Dicke model of 2 + 50 qubits with a diamagnetic term

Qubits with Pauli matrices X, Y, Z form groups of N = 2 and 50, and Σₛ sums over group s. They couple to an untruncated mode through q = a + a† and yₛ = ΣₛXᵢ/√Nₛ. In units of a's quantum,
H = a†a + 0.25Σ₁Zᵢ + 2Σ₂Zᵢ + 0.25q² + 0.4qy₁ + 0.5qy₂.
Enclose the ground energy E over all spin sectors, and ⟨q²⟩.

Bounds and percentage ranges are rounded outwards (lower ends down, upper ends up), and product states' energies are rounded up. Gaps and percentage errors come from the printed numbers.

With |A|² = A†A, a†a = |a − a†|²/4 + q²/4 − 1/2, so the commuting coordinates x = (q, y₁, y₂) have the potential xᵀKx/4, with K = [2, 0.8, 1; 0.8, 0, 0; 1, 0, 0]. The qubits' splittings are Δ = 0.5, 4. If each group were an oscillator (Holstein–Primakoff), the squared frequencies would be the eigenvalues of diag(1, 0.5, 4)(K + diag(0, 0.5, 4)), so z³ − 18.25z² + 32.18z − 1.88 = 0 and z ≈ 0.0605, 1.91, 16.3. The unrounded roots estimate E as (Σ√z − 5.5)/2 − 100.5 ≈ −100.4187. A product state with ⟨X⟩ = 0, 0, and each mode in its best Gaussian state, gives E ≤ −100.2928. Ritz's method on 1488 permutation-symmetric states about it gives E ≤ −100.4012, a gain of C ≈ 0.108.

From below, subtract |A|²/4 for one operator A on each mode and each qubit, as if the ground state were a Gaussian in x.
For a: A = (a − a†) + 1.329q + 0.465y₁ + 0.189y₂. Its commutator leaves (1.329 − 1)/2 = 0.1645.
For a qubit of group 1: A = −icY + 0.804(X − y₁/√2) + (0.301q + 0.653y₁ − 0.013y₂)/√2. Its own X has the weight 0.804 + (0.653 − 0.804)/2 = 0.7285, so c = 0.5/0.7285 ≈ 0.68634 makes the commutator supply 0.25Z. In the sum over the group, Σ(X − y/√N)² = N − y² and its cross terms cancel, so the group costs 2(c² + 0.804²)/4 ≤ 0.5588.
For a qubit of group 2: A = −icY + 2.001(X − y₂/√50) + (0.378q − 0.04y₁ + 1.991y₂)/√50. Its own X has the weight 2.001 + (1.991 − 2.001)/50 = 2.0008, so c = 4/2.0008 ≈ 1.9992, and the cost is 50(c² + 2.001²)/4 ≤ 100.0101.
Let W's rows be the linear forms in x that end each A. What is left of K is
K + diag(0, 0.804², 2.001²) − WᵀW = [0.000274, 0.000582, 0.000134; 0.000582, 0.002182, 0.000244; 0.000134, 0.000244, 0.00403].
That is positive semidefinite, with the nonzero pivots 2.7e-4, 9.5e-4, 0.0040, so E ≥ 0.1645 − 0.5588 − 100.0101 = −100.4044.

With more digits, and with parts of W left out:
restriction | lower bound | gap/C | time
no x in the mode's A (adiabatic) | −101.001 | 5.6 | 10 ms
W diagonal | −101.260 | 8.0 | 20 ms
no q in the qubits' A | −100.521 | 1.1 | 20 ms
no y in the mode's A | −100.569 | 1.6 | 20 ms
no restriction | −100.4027 | 0.014 | 20 ms
The oscillator estimate is too low by 14% to 17% of C.

Re-optimized squares give H + 0.05q² ≥ −100.3582 and H − 0.05q² ≥ −100.4516. Subtracting E ≤ −100.4012 and dividing shows 0.86 ≤ ⟨q²⟩ ≤ 1.008 in the ground state, where a's vacuum has 1.

With one thing changed, and C taken afresh in each row:
change | product state's ⟨X⟩ | its energy | oscillator estimate | E | gap/C
mode–qubit couplings × 0.25 | 0, 0 | −100.2928932 | −100.2987032 | [−100.2986870, −100.2986811] | 0.0010
× 0.5 | 0, 0 | −100.292893 | −100.317135 | [−100.316762, −100.316716] | 0.0019
× 0.75 | 0, 0 | −100.29289 | −100.35223 | [−100.34957, −100.34927] | 0.0053
× 1.5 | 0.866, 0.054 | −100.418 | unstable | [−100.634, −100.615] | 0.096
× 2 | 0.98, 0.153 | −101.114 | unstable | [−101.354, −101.289] | 0.37
each N × 4 | 0, 0 | −401.7928 | −401.9187 | [−401.9128, −401.9116] | 0.010
each N × 20 | 0, 0 | −2009.79289 | −2009.91874 | [−2009.91737, −2009.91687] | 0.0040